Bose–Hubbard model on the square–octagon lattice at fixed chemical potential: moment bootstrap

Each site of the infinite square–octagon lattice (the 4.8.8 tiling, whose squares are joined by link bonds) holds any number of bosons, n = b†b. A site has 2 square bonds and 1 link bond.
H = −Σ_square (b_i†b_j + h.c.) − ½ Σ_link (b_i†b_j + h.c.) + 3 Σ n_i(n_i − 1) − 2 Σ n_i.
Bound e, the lowest energy per site over all particle numbers.

Bounds and proved ranges are rounded outwards (lower ends down, upper ends up). Gaps come from the rounded bounds.

For a first lower bound, dropping (b_i − b_j)†(b_i − b_j) ≥ 0 from every bond leaves 3n(n − 1) − (9/2)n on each site. For n = 0, 1, 2, … this convex function starts 0, −9/2, −3, 9/2, so e ≥ −9/2.

Trial states give the upper bounds −2.763 from a mean-field product with ⟨n⟩ = 1.07 and |⟨b⟩| = 0.89; −2.888 from a product of clusters of 4 sites.

The bootstrap works with the moments of a large periodic lattice's ground state, which stays a ground state when averaged over the space group, complex conjugation and the global phase. Let 1 be a neighbour of site 0 across a square bond and 2 be a neighbour across a link bond, and average over the choices. Then
e = −2⟨n⟩ + 3⟨b†²b²⟩ − 2⟨b₀†b₁⟩ − ½⟨b₀†b₂⟩.
Minimizing this under constraints that the ground state obeys gives a lower bound. For any operators O, the matrix ⟨O†O′⟩ is positive (positivity), and ⟨[H, O]⟩ = 0 (stationarity). As no O can lower the energy, the matrix G(O, O′) = ½⟨O†[H, O′] + O′†[H, O]⟩ is positive too (stability). For example,
G(b, b) = 2⟨n⟩ − 6⟨b†²b²⟩ + 2⟨b₀†b₁⟩ + ½⟨b₀†b₂⟩
G(b†, b†) = −2 + 10⟨n⟩ + 6⟨b†²b²⟩ − 2⟨b₀†b₁⟩ − ½⟨b₀†b₂⟩
G(n, n) = 2⟨b₀†b₁⟩ + ½⟨b₀†b₂⟩
G(b², b²) = −2⟨b†²b²⟩ − 12⟨b†³b³⟩ + 4⟨b₀†²b₀b₁⟩ + ⟨b₀†²b₀b₂⟩
G(b†b², b†b²) = −4⟨b†²b²⟩ − 16⟨b†³b³⟩ − 6⟨b†⁴b⁴⟩ + 4⟨b₀†²b₀b₁⟩ + ⟨b₀†²b₀b₂⟩ + 2⟨b₀†³b₀²b₁⟩ + ½⟨b₀†³b₀²b₂⟩
G(b†², b†²) = 4 + 80⟨n⟩ + 74⟨b†²b²⟩ + 12⟨b†³b³⟩ − 8⟨b₀†b₁⟩ − 2⟨b₀†b₂⟩ − 4⟨b₀†²b₀b₁⟩ − ⟨b₀†²b₀b₂⟩
G(b, b†b²) = −4⟨b†²b²⟩ − 6⟨b†³b³⟩ + 2⟨b₀†²b₀b₁⟩ + ½⟨b₀†²b₀b₂⟩

The first rung is positivity for the operators 1, b₀², b₀³, and b, b† and n on site 0 and its 3 neighbours. Later rungs add stationarity and stability, which grow with the moments in use, and these groups of operators with their adjoints (not counting any that the first rung has):
hops (6 operators): b_i†b_j, n_j on bonds at site 0
far (48 operators): b within four steps
two-step (16 operators): b_i†b_k for two-step paths that contain site 0
cubics (32 operators): b_i, n_i b_i, n_i b_j, b_i†b_j² on the hops' bonds
pairs (13 operators): b_i², b_i b_j there
quartics (19 operators): b_i†²b_i², b_i†²b_i b_j, n_i n_j there
integers: ⟨O†(n₀ − m)(n₀ − m − 1)O′⟩ is positive, for m = 0…3 and O of degree 2 or less
Each dual certificate is checked in interval arithmetic. Its residual is controlled by a priori bounds ⟨b†ᵏbᵏ⟩ ≤ 1.8, 1.4, 0.84, 0.71, … for k = 1, 2, …, which follow from G(bᵏ, bᵏ) ≥ 0.

Each row keeps the earlier constraints. Where there was a choice, the first column shows the gap that each candidate would leave, and the best was taken. Gaps to −2.888 are relative to the size of the best trial state's hopping energy, which is 2.01.
gap if added | added | moments | largest matrix | e ≥ | gap | seconds (other candidates excluded)
– | first rung | 11 | 5 | −4.688 | 90% | 0.02
– | stationarity and stability | 20 | 5 | −4.688 | 90% | 0.02
hops 21%, far 90%, two-step 55%, cubics 23%, pairs 90%, quartics 69%, integers 80% | hops | 77 | 11 | −3.303 | 21% | 0.03
far 21%, two-step 16%, cubics 14%, pairs 16%, quartics 12%, integers 21% | quartics | 174 | 30 | −3.136 | 12% | 0.06
far 12%, two-step 9.0%, cubics 11%, pairs 12%, integers 12% | two-step | 247 | 46 | −3.069 | 9.0% | 0.1
far 8.8%, cubics 7.9%, pairs 8.7%, integers 8.9% | cubics | 436 | 46 | −3.047 | 7.9% | 0.3
far 5.7%, pairs 7.8%, integers 7.8% | far | 1102 | 46 | −3.002 | 5.7% | 2
pairs 5.7%, integers 5.6% | integers | 1110 | 46 | −3.001 | 5.6% | 3
– | pairs | 1110 | 46 | −3.000 | 5.6% | 2
The last rung has 171 stationarity equations. Its gap is 13% without stability, 8.4% without cubics, 8.3% without hops, 8.2% without quartics, 7.7% without far, 7.3% without two-step, 5.8% without stationarity, 5.7% without integers and still 5.6% without pairs.

Some optimal moments of the first and last rungs follow. They are uncertified, and quantities at an optimum use their unrounded values. Extremizing a moment on the last rung, with the energy held below the best trial state's, proves a range for it. A dash marks a first-rung moment that isn't in e.
moment | first rung | last rung | proved range
⟨n⟩ | 1.25 | 1.09 | 0.96 to 1.21
⟨b†²b²⟩ | 0.31 | 0.41 | 0.22 to 0.58
⟨b₀†b₁⟩ | 1.25 | 0.84 | 0.65 to 0.96
⟨b₀†b₂⟩ | 1.25 | 0.75 | 0.35 to 0.92
⟨n₀n₁⟩ | – | 1.10 | 0.83 to 1.34
⟨b†³b³⟩ | – | 0.050 | 0.011 to 0.081
At the last optimum, G(b, b†b²)² ≤ G(b, b) G(b†b², b†b²) reads 0.491² ≤ 1.77 × 0.731. The bounds leave open whether the density is exactly 1. In all, −3.000 ≤ e ≤ −2.888. Fitted to the last rung's moments, the operator A ≈ b₀ + 1.49n₀b₀ − 0.67 Σ_square b_j − 0.3 Σ_link b_j + 0.062n₀ Σ_square b_j − 0.0026n₀ Σ_link b_j − 0.27 Σ_square n_j b_j − 0.16 Σ_link n_j b_j has ⟨A†A⟩ = 0.0060 before rounding, against 1.1 for its first term alone, so its square is a nearly tight constraint.

With stationarity, stability, hops, quartics and two-step added, at other chemical potentials:
coefficient of Σ n | e ≥ | trial state's e | ⟨n⟩
1 | −0.54 | −0.42 | 0.33 to 0.72
−1/2 | −1.64 | −1.44 | 0.60 to 1.02
−7/2 | −4.89 | −4.68 | 1.07 to 1.53
−5 | −7.12 | −6.88 | 1.33 to 1.80